Moment hierarchy for the spin-3/2 Heisenberg model on a four-coordinated hexagonal net, J = (−1, −0.2, 0.6)

Spins 3/2 sit on an infinite four-coordinated hexagonal net. Its 3D cell has twelve sites (A1 to A12), and A9(0,0,1) is A9 shifted by (0,0,1) cells. Each cell's 24 bonds form three symmetry classes:
class 1, J₁ = −1: A1–A9(0,0,1), A2–A10, A3–A6, A4–A5, A7–A12, A8–A11 (making dimers)
class 2, J₂ = −0.2: A1–A2, A1–A11(0,0,1), A2–A3, A3–A4, A4–A12, A5–A6, A5–A7, A6–A10, A7–A8, A8–A9, A9–A10(0,0,−1), A11–A12 (making chains)
class 3, J₃ = 0.6: A1–A5(0,−1,0), A2–A7(1,0,0), A3–A8(1,1,0), A4–A9(0,1,0), A6–A11(1,1,1), A10–A12(1,0,1) (making dimers)
H = Σ J Sᵢ·Sⱼ counts each bond once, with ħ = 1. Bound the ground-state energy per site, e.

Bounds and proved ranges are rounded outwards (lower ends down, upper ends up), and a tiny safety margin can shift even round values. Gaps and percentages come from the printed numbers.

Let c₁, c₂, c₃ be the means of ⟨S·S⟩ over each class. Then e = −0.5 c₁ − 0.2 c₂ + 0.3 c₃. Adding angular momenta shows −c₁ ≥ −9/4 on a bond, −c₂ ≥ −9/4 on a bond and c₃ ≥ −15/4 on a bond. Multiplying by 0.5, 0.2 and 0.3 and summing gives e ≥ −2.7000.

Any state bounds e from above. These repeat a unit along the given cell vectors, perhaps with commuting or disjoint gates on top, so that interval arithmetic can evaluate them on the infinite lattice.
optimized unit | repeated by | e ≤
24 unentangled spins | (1,2,0) (1,0,0) (0,0,1) | −2.0591
24 spins with 48 commuting gates exp(−iθSᶻSᶻ), one a bond, in local axes | (1,2,0) (1,0,0) (0,0,1) | −2.1374
three 8-site clusters | (1,2,0) (1,0,0) (0,0,1) | −2.1225
three 8-site clusters joined by six 2-site gates | (1,2,0) (1,0,0) (0,0,1) | −2.1498

The matrix ⟨P†Q⟩ over any list of operators is positive semidefinite in every state. A ground state averaged over symmetries keeps its energy, so entries can be equated under translations and 12 point operations, and many vanish or coincide by spin symmetries and time reversal. Optimizing over the remaining entries, or moments, is a semidefinite program, whose dual certificate is verified in interval arithmetic. The list is centred on A1, with 1 included, and reach is the sum of an operator's sites' distances from the centre, in bonds. For example, with A1, A9(0,0,1), A2 as sites 0 to 2, the matrix's real part, summed over components, includes
P \ Q | S₀ | S₁ | S₂ | iS₀×S₁ | iS₀×S₂
S₀ | 15/4 | c₁ | c₂ | −c₁ | −c₂
S₁ | c₁ | 15/4 | ⟨S₁·S₂⟩ | c₁ | 0
S₂ | c₂ | ⟨S₁·S₂⟩ | 15/4 | 0 | c₂
iS₀×S₁ | −c₁ | c₁ | 0 | 225/16 − c₁ − ⟨(S₀·S₁)²⟩ | (15/4)⟨S₁·S₂⟩ − Re⟨(S₀·S₁)(S₀·S₂)⟩
iS₀×S₂ | −c₂ | 0 | c₂ | (15/4)⟨S₁·S₂⟩ − Re⟨(S₀·S₁)(S₀·S₂)⟩ | 225/16 − c₂ − ⟨(S₀·S₂)²⟩

rung | operators added (how many) | moments | e ≥ | relative gap to −2.1498 | uncertified c₁, c₂, c₃ | seconds
1 | Sᵢ to reach 1 (5) | 9 | −3.7501 | 74% | 3.75, 3.75, −3.75 | <0.1
2 | Sᵢ to reach 3 (39) | 155 | −3.5096 | 63% | 3.75, 3.01, −3.44 | <0.1
3 | Sᵢ·Sⱼ on bonds to reach 3 (16) | 227 | −3.5096 | 63% | 3.75, 3.01, −3.44 | <0.1
4 | Sᵢ×Sⱼ on bonds to reach 3 (16) | 350 | −2.2861 | 6.3% | 2.19, 1.70, −2.84 | <0.1
5 | rank-2 SᵢSⱼ on bonds to reach 3 (16) | 350 | −2.2861 | 6.3% | 2.19, 1.70, −2.84 | <0.1
6 | products of spins two steps apart to reach 2 (48) | 858 | −2.2519 | 4.7% | 2.18, 1.65, −2.78 | 0.4
7 | three-spin products to reach 2 (24) | 1098 | −2.2484 | 4.6% | 2.18, 1.64, −2.77 | 0.6
8 | Sᵢ to reach 4 (85); Sᵢ·Sⱼ on bonds to reach 6 (49); Sᵢ×Sⱼ on bonds to reach 6 (49); rank-2 SᵢSⱼ on bonds to reach 6 (49) | 3731 | −2.2363 | 4.0% | 2.18, 1.63, −2.74 | 14
Rank 2 is the symmetric traceless part of the tensor product, and pairs two steps apart get all three products. Three-spin products live on connected triples, as Sᵢ(Sⱼ·Sₖ) and Sᵢ·(Sⱼ×Sₖ). The levels of a bond require −c₁ ≥ −2.25, but rungs 1, 2 and 3 have −3.75, −3.75 and −3.75. Rung 4 has −2.19.

Starting from rung 7's −2.2484, each group of operators is either dropped or extended by one shell, and the extensions' gains were used to choose rung 8:
operators | e ≥ if dropped | next reach (how many) | moments | e ≥ if extended
Sᵢ | −2.3300 | 4 (85) | 2111 | −2.2397
Sᵢ·Sⱼ on bonds | −2.2554 | 5 (44) | 1593 | −2.2482
Sᵢ×Sⱼ on bonds | −2.3392 | 5 (44) | 2088 | −2.2430
rank-2 SᵢSⱼ on bonds | −2.2484 | 5 (44) | 2583 | −2.2484
products of spins two steps apart | −2.2700 | not run | – | –
three-spin products | −2.2519 | 3 (72) | 2157 | −2.2460
Dropping Sᵢ×Sⱼ on bonds costs most, 0.0908 or 92% of that rung's gap. Of the extensions that were run, that of Sᵢ gains most, 0.0087 or 8.8% of that rung's gap.

Rung 8 raises the −2.7000 worked out above to −2.2363, with a separate certificate that isn't printed. So −2.2363 ≤ e ≤ −2.1498, which is 0.0907 to 0.1772 below the unentangled state's −2.0591. Minimizing and maximizing a mean under rung 7 and e ≤ −2.1498 bounds it too.
symmetry-averaged mean | rung 8, uncertified | best trial state | proved range
c₁ | 2.176 | 2.158 | ≥ 1.843
c₂ | 1.626 | 1.323 | 0.787 to 2.131
c₃ | −2.743 | −2.688 | −3.255 to −2.016
S·S on A1–A10 (2 steps) | 1.609 | not run | 0.360 to 2.143
S·S on A1–A8(0,0,1) (2 steps) | 1.626 | not run | 0.455 to 2.168
S·S on A1–A6 (3 steps) | 1.953 | not run | ≥ −1.743
S·S on A1–A3(0,−1,0) (3 steps) | −1.083 | not run | not run
S·S on A1–A8 (4 steps) | 1.657 | not run | not run

At other values of J₂, rung 7 and a state with commuting gates, its repeating unit and angles chosen afresh for each row, give these bounds, beside the rung's uncertified means:
J₂ | e ≥ | e ≤ | relative gap | c₁ | c₂ | c₃ | S·S on A1–A10
−0.8 | −3.4283 | −3.1862 | 7.6% | 2.22 | 2.12 | −2.06 | 2.11
−0.6 | −3.0095 | −2.7876 | 8.0% | 2.21 | 2.06 | −2.23 | 2.04
−0.4 | −2.6093 | −2.4370 | 7.1% | 2.20 | 1.93 | −2.46 | 1.91
0 | −1.9964 | −1.8942 | 5.4% | 2.14 | 0.0001 | −3.09 | 0.0001
0.2 | −2.3970 | −2.3388 | 2.5% | 2.18 | −2.33 | −2.81 | −2.22
0.6 | −3.3870 | −3.3019 | 2.6% | 2.17 | −2.57 | −2.54 | −2.28